A moment hierarchy for spins 1 on a polyhedron of 6 quadrilaterals and 12 pentagons

All 26 sites have spin s = 1. H = Σ J Sᵢ·Sⱼ over 42 bonds:
J = 1 on the path 1–2–…–26, 1–5, 1–24, 2–16, 3–15, 4–8, 6–25, 7–10, 9–12, 9–15, 10–26, 11–20, 13–19, 14–17, 16–23, 18–22, 21–26, 23–26
It has 2.5×10¹² states and 12 site symmetries. Enclose its ground-state energy E₀.

Bounds are rounded outwards (lower ones down, upper ones up). Gaps and percentages come from the printed bounds.

Luttinger–Tisza. As a matrix, J + diag(μ) ⪰ 0 for μ = 2.08 on {1,4,6,13,18,20}, 2.51 on {2,3,7,8,11,12,14,17,21,22,24,25}, 2.09 on {5,19} and 3.34 on {9,10,15,16,23,26}. Then H + ½Σ μSᵢ² is a sum of squares, and E₀ ≥ −½Σ μ s(s+1) = −½(6×2.08×2 + 12×2.51×2 + 2×2.09×2 + 6×3.34×2) ≥ −66.820. With s² instead, unentangled states have ⟨H⟩ ≥ −33.410.

Or split H into solvable pieces and their symmetry images, and add up the minima. S(A) sums the spins on the sites A:
  0.5 S₉·S(8,10,12,15) ≥ −0.5×1×(4 + 1) = −2.5 [6 images]
  0.5 S₁·S(2,5,24) ≥ −0.5×1×(3 + 1) = −2 [6 images]
  0.5 S₂·S(1,3,16) ≥ −0.5×1×(3 + 1) = −2 [12 images]
  0.5 S₅·S(1,4,6) ≥ −0.5×1×(3 + 1) = −2; likewise S₁₉·S(13,18,20)
Pairs in several pieces get their full J: 2×0.5 = 1 on 1–2, 1–5, 2–3, 2–16, 9–10, 9–15 (and pairs equivalent by symmetry). So E₀ ≥ −6×2.5 − 6×2 − 12×2 − 2×2 = −55. Luttinger–Tisza's optimum would make 0.5 S₉·S(8,10,12,15) ≈ −3.33, below its minimum.

Singlets on 1–24, 2–16, 3–15, 4–5, 6–25, 7–10, 8–9, 11–12, 13–19, 14–17, 18–22, 20–21, 23–26 give E₀ ≤ −13×2 = −26.

Matrix-product states of spin 0 keeping 10, 30, 100 and 300 multiplets (72 s) certify E₀ ≤ −41.223, −42.996, −43.516 and −43.634. From below, minimize ⟨H⟩ over moments that obey ⟨O†O⟩ ≥ 0 for O in a growing span of operators, and two commutator conditions that any ground state meets. Quadratics are Sᵢ·Sⱼ, Sᵢ×Sⱼ and the symmetric traceless tensors SᵢᵃSⱼᵇ (also with i = j). Gaps are relative to the best trial energy, −43.634:
  the identity and the 26 spins, which is Luttinger–Tisza with the best μ (37 moments, <0.1 s): E₀ ≥ −66.660, gap 53%
  + quadratics on the 42 bonds (402 moments, 0.3 s): E₀ ≥ −47.328, gap 8.5%
  + quadratics on 126 pairs within distance 2 (1975 moments, 8 s): E₀ ≥ −46.970, gap 7.6%
  + ⟨[H, Sᵢ·Sⱼ×Sₖ]⟩ = 0 on connected sites (1975 moments, 7 s): no gain at this precision
  + ⟨[O†, [H, O]]⟩ ≥ 0 on bonds (1975 moments, 7 s): E₀ ≥ −46.945, gap 7.6%
So −1.8056 ≤ E₀/26 ≤ −1.6782. Entanglement gains at least −33.41 + 43.634 = 10.224, and the enclosure's width, 3.311, is 32% of that.

The quadratics gain 19.69 in reaching −46.970. That bound falls to −48.637 (8% of the gain lost) without Sᵢ·Sⱼ, falls to −57.968 (56% of the gain lost) without Sᵢ×Sⱼ and barely changes without the tensors.

Uncertified mean ⟨Sᵢ·Sⱼ⟩ in the last relaxation (trial state in brackets), for 90 of the 325 pairs:
  distance 1: −1.080 (−0.980) on 12 pairs like 1–2, −1.097 (−0.965) on 6 pairs like 1–5, −1.251 (−1.197) on 6 pairs like 2–3, −1.169 (−1.168) on 12 pairs like 2–16, −1.205 (−1.269) on 3 pairs like 9–10, −0.747 (−0.358) on 3 pairs like 9–15
  distance 2: 0.341 (0.352) on 12 pairs like 1–3
  distance 3: −0.103 (−0.094) on 12 pairs like 1–7
  distance 4: 0.101 (0.046) on 12 pairs like 1–9
  distance 5: 0.013 (0.005) on 12 pairs like 1–11
The pieces' gap of 26% arises as the trial state's unrounded correlations give 0.5 S₉·S(8,10,12,15) ≈ −1.98 against −2.5, 0.5 S₁·S(2,5,24) ≈ −1.46 against −2, 0.5 S₂·S(1,3,16) ≈ −1.67 against −2 and 0.5 S₅·S(1,4,6) ≈ −1.45 against −2.

With ⟨H⟩ at most the trial energy, quadratics and commutators certify that in any ground state ⟨Sᵢ·Sⱼ⟩, averaged over the 3 pairs like 9–15, is in [−1.597, 0.68], which leaves its sign open. Likewise S(S+1) ≤ 34.9, so the total spin is at most 5.